A sum of squares for six Majorana fermions with six couplings

The γᵢ are Hermitian, with γᵢγⱼ + γⱼγᵢ = 2δᵢⱼ, and act on 8 states, of both fermion parities. A string is a Hermitian product such as iγ₁γ₂, and squares to 1. Enclose the lowest eigenvalue E₀ of
  (a) H = −iγ₂γ₅ + iγ₂γ₆ + γ₁γ₂γ₃γ₄ − γ₁γ₂γ₄γ₆ + γ₁γ₃γ₅γ₆ + γ₂γ₃γ₄γ₅
  (b) H = iγ₂γ₅ + iγ₂γ₆ − γ₁γ₂γ₃γ₄ − 2γ₁γ₂γ₄γ₆ − 2γ₁γ₃γ₅γ₆ + γ₂γ₃γ₄γ₅
  (c) H = −4iγ₂γ₅ + 3iγ₂γ₆ + 3γ₁γ₂γ₃γ₄ + 3γ₁γ₂γ₄γ₆ − 3γ₁γ₃γ₅γ₆ − γ₂γ₃γ₄γ₅

Bounds are rounded outwards (lower ones down, upper ones up). Unless stated otherwise, percentages come from the rounded numbers as printed.

(a) Giving each term its own lowest eigenvalue, E₀ ≥ −6. The aim is to write the energy as a constant plus squares A†A, whose means cannot be negative. Take
  A₁ = iγ₂γ₅ + γ₁γ₂γ₃γ₄ − 4γ₁γ₃γ₅γ₆ + 4γ₂γ₃γ₄γ₅
    A₁² = 34 − 8iγ₃γ₄ − 8γ₂γ₄γ₅γ₆ − 32γ₁γ₂γ₄γ₆
  A₂ = 1 + γ₁γ₂γ₄γ₆ + 3γ₁γ₃γ₅γ₆ − iγ₁γ₂γ₃γ₅ − iγ₁γ₂γ₃γ₆ + γ₂γ₄γ₅γ₆
    A₂†A₂ = 14 + 2γ₁γ₂γ₄γ₆ + 6γ₁γ₃γ₅γ₆ + 2γ₂γ₄γ₅γ₆ + 6γ₂γ₃γ₄γ₅ + 2iγ₃γ₄ + 6iγ₂γ₆ − 6iγ₂γ₅ + 6γ₁γ₂γ₃γ₄
Let W = A₁² + 4A₂†A₂, and compare it with the energy term by term:
operator | coefficient in W | in 24H
iγ₂γ₅ | 4·(−6) = −24 | −24
iγ₂γ₆ | 4·6 = 24 | 24
γ₁γ₂γ₃γ₄ | 4·6 = 24 | 24
γ₁γ₂γ₄γ₆ | −32 + 4·2 = −24 | −24
γ₁γ₃γ₅γ₆ | 4·6 = 24 | 24
γ₂γ₃γ₄γ₅ | 4·6 = 24 | 24
iγ₃γ₄ | −8 + 4·2 = 0 | 0
γ₂γ₄γ₅γ₆ | −8 + 4·2 = 0 | 0
1 | 34 + 4·14 = 90 | 0
So 24H = W − 90. As ⟨W⟩ ≥ 0, E₀ ≥ −15/4 = −3.75.

For an upper bound, start from the uniform mixture with γ₂γ₃γ₄γ₅ = γ₁γ₃γ₅γ₆ = −1. With c = cos θ and s = sin θ, U = exp(iθG/2) has U†PU = cP + i·sPG if P anticommutes with G. Apply U in turn for
  G = iγ₁γ₅, c₁ = 15/17, s₁ = 8/17
  G = γ₁γ₂γ₃γ₆, c₂ = 12/13, s₂ = 5/13
  G = γ₁γ₂γ₃γ₅, c₃ = 12/13, s₃ = 5/13
Only products of the fixed strings have nonzero means in the starting state, so ⟨iγ₂γ₅⟩ = s₂ = 5/13, ⟨iγ₂γ₆⟩ = −c₂s₃ = −60/169, ⟨γ₁γ₂γ₃γ₄⟩ = −s₁c₂c₃ = −1152/2873, ⟨γ₁γ₂γ₄γ₆⟩ = c₁c₂ = 180/221, ⟨γ₁γ₃γ₅γ₆⟩ = −c₂c₃ = −144/169, ⟨γ₂γ₃γ₄γ₅⟩ = −c₁c₃ = −180/221. This gives ⟨H⟩ = −5/13 − 60/169 − 1152/2873 − 180/221 − 144/169 − 180/221 ≤ −3.6216.

Hence −3.75 ≤ E₀ ≤ −3.6216, a gap of 3.5% of the trial energy's depth below the spectrum's mean (at 0). Numerically (uncertified) E₀ ≈ −3.6458, so the lower bound has 81% of the slack. Of the unrounded lower bound's slack in the ground state, in shares rounded to add up, the squares in turn hold 46%, 54%.

(b) Term by term, E₀ ≥ −8. Take
  A₁ = 1 + 11iγ₂γ₆ − 3γ₁γ₂γ₃γ₄ + 6γ₁γ₃γ₅γ₆ − 2γ₃γ₆ − 3γ₅γ₆ − 6iγ₁γ₄ − 6iγ₁γ₂γ₃γ₅ + 3iγ₁γ₃γ₄γ₆
    A₁†A₁ = 261 + 76iγ₂γ₆ − 72γ₁γ₂γ₃γ₄ − 120γ₁γ₃γ₅γ₆ + 8iγ₂γ₃ + 66iγ₂γ₅ − 144γ₁γ₂γ₄γ₆ + 72γ₂γ₃γ₄γ₅
Let W = A₁†A₁:
operator | in W | in 72H
iγ₂γ₅ | 66 | 72
iγ₂γ₆ | 76 | 72
γ₁γ₂γ₃γ₄ | −72 | −72
γ₁γ₂γ₄γ₆ | −144 | −144
γ₁γ₃γ₅γ₆ | −120 | −144
γ₂γ₃γ₄γ₅ | 72 | 72
iγ₂γ₃ | 8 | 0
1 | 261 | 0
So 72H = W − 261 + 6iγ₂γ₅ − 4iγ₂γ₆ − 24γ₁γ₃γ₅γ₆ − 8iγ₂γ₃. As ⟨W⟩ ≥ 0 and no string's mean exceeds 1 in size, E₀ ≥ (−261 − 6 − 4 − 24 − 8)/72 = −101/24 ≥ −4.2084.

For an upper bound, start from the uniform mixture with γ₁γ₂γ₄γ₆ = γ₁γ₃γ₅γ₆ = 1. Apply U in turn for
  G = iγ₃γ₆, c₁ = 21/29, s₁ = 20/29
  G = γ₁γ₂γ₃γ₅, c₂ = 15/17, s₂ = −8/17
  G = γ₁γ₂γ₃γ₆, c₃ = 40/41, s₃ = 9/41
Then ⟨iγ₂γ₅⟩ = −c₂s₃ = −135/697, ⟨iγ₂γ₆⟩ = s₂ = −8/17, ⟨γ₁γ₂γ₃γ₄⟩ = s₁c₂c₃ = 12000/20213, ⟨γ₁γ₂γ₄γ₆⟩ = c₁c₃ = 840/1189, ⟨γ₁γ₃γ₅γ₆⟩ = c₂c₃ = 600/697, ⟨γ₂γ₃γ₄γ₅⟩ = c₁c₂ = 315/493. This gives ⟨H⟩ = −135/697 − 8/17 − 12000/20213 − 2·(840/1189) − 2·(600/697) + 315/493 ≤ −3.7536.

Hence −4.2084 ≤ E₀ ≤ −3.7536, a gap of 12% of the trial energy's depth below the spectrum's mean (at 0). Numerically E₀ ≈ −3.8609, so the lower bound has 76% of the slack.

(c) Term by term, E₀ ≥ −17. Take
  A₁ = 9iγ₂γ₆ + 3γ₁γ₃γ₅γ₆ + 4γ₅γ₆ + 5iγ₁γ₄ − 3iγ₁γ₂γ₃γ₅ + iγ₁γ₃γ₄γ₅ − 4iγ₁γ₃γ₄γ₆ − γ₂γ₄γ₅γ₆
    A₁†A₁ = 158 − 72iγ₂γ₅ + 90γ₁γ₂γ₄γ₆ − 54γ₁γ₃γ₅γ₆ + 66γ₁γ₂γ₃γ₄ + 42iγ₄γ₅ + 18iγ₂γ₆ + 6iγ₄γ₆ − 30γ₂γ₃γ₄γ₅ − 24γ₂γ₄γ₅γ₆
  A₂ = 3iγ₂γ₆ − 7γ₁γ₂γ₃γ₄ − γ₁γ₃γ₅γ₆ + iγ₁γ₂γ₃γ₅ + 3iγ₁γ₃γ₄γ₅ − 5iγ₁γ₃γ₄γ₆ + 3γ₂γ₄γ₅γ₆
    A₂†A₂ = 103 − 36γ₁γ₃γ₅γ₆ + 24γ₁γ₂γ₃γ₄ − 42iγ₄γ₅ + 24γ₂γ₄γ₅γ₆ − 42iγ₂γ₅ + 72iγ₂γ₆ − 6iγ₄γ₆
Let W = A₁†A₁ + A₂†A₂:
operator | in W | in 30H
iγ₂γ₅ | −72 − 42 = −114 | −120
iγ₂γ₆ | 18 + 72 = 90 | 90
γ₁γ₂γ₃γ₄ | 66 + 24 = 90 | 90
γ₁γ₂γ₄γ₆ | 90 | 90
γ₁γ₃γ₅γ₆ | −54 − 36 = −90 | −90
γ₂γ₃γ₄γ₅ | −30 | −30
iγ₄γ₅ | 42 − 42 = 0 | 0
iγ₄γ₆ | 6 − 6 = 0 | 0
γ₂γ₄γ₅γ₆ | −24 + 24 = 0 | 0
1 | 158 + 103 = 261 | 0
So 30H = W − 261 − 6iγ₂γ₅. Thus E₀ ≥ (−261 − 6)/30 = −89/10 = −8.9.

For an upper bound, start from the uniform mixture with γ₁γ₂γ₄γ₆ = −1, γ₁γ₃γ₅γ₆ = 1. Apply U in turn for
  G = iγ₃γ₆, c₁ = 3/5, s₁ = 4/5
  G = γ₁γ₂γ₃γ₆, c₂ = 15/17, s₂ = −8/17
  G = γ₁γ₂γ₃γ₅, c₃ = 15/17, s₃ = −8/17
Then ⟨iγ₂γ₅⟩ = −s₂ = 8/17, ⟨iγ₂γ₆⟩ = c₂s₃ = −120/289, ⟨γ₁γ₂γ₃γ₄⟩ = −s₁c₂c₃ = −180/289, ⟨γ₁γ₂γ₄γ₆⟩ = −c₁c₂ = −9/17, ⟨γ₁γ₃γ₅γ₆⟩ = c₂c₃ = 225/289, ⟨γ₂γ₃γ₄γ₅⟩ = −c₁c₃ = −9/17. This gives ⟨H⟩ = −4·(8/17) + 3·(−120/289) + 3·(−180/289) + 3·(−9/17) − 3·(225/289) + 9/17 = −2425/289 ≤ −8.3910.

Hence −8.9 ≤ E₀ ≤ −8.3910, a gap of 6.1% of the trial energy's depth below the spectrum's mean (at 0). Numerically E₀ ≈ −8.6608, so the upper bound has 53% of the slack. The squares hold 7%, 48%, and the leftover terms 45%.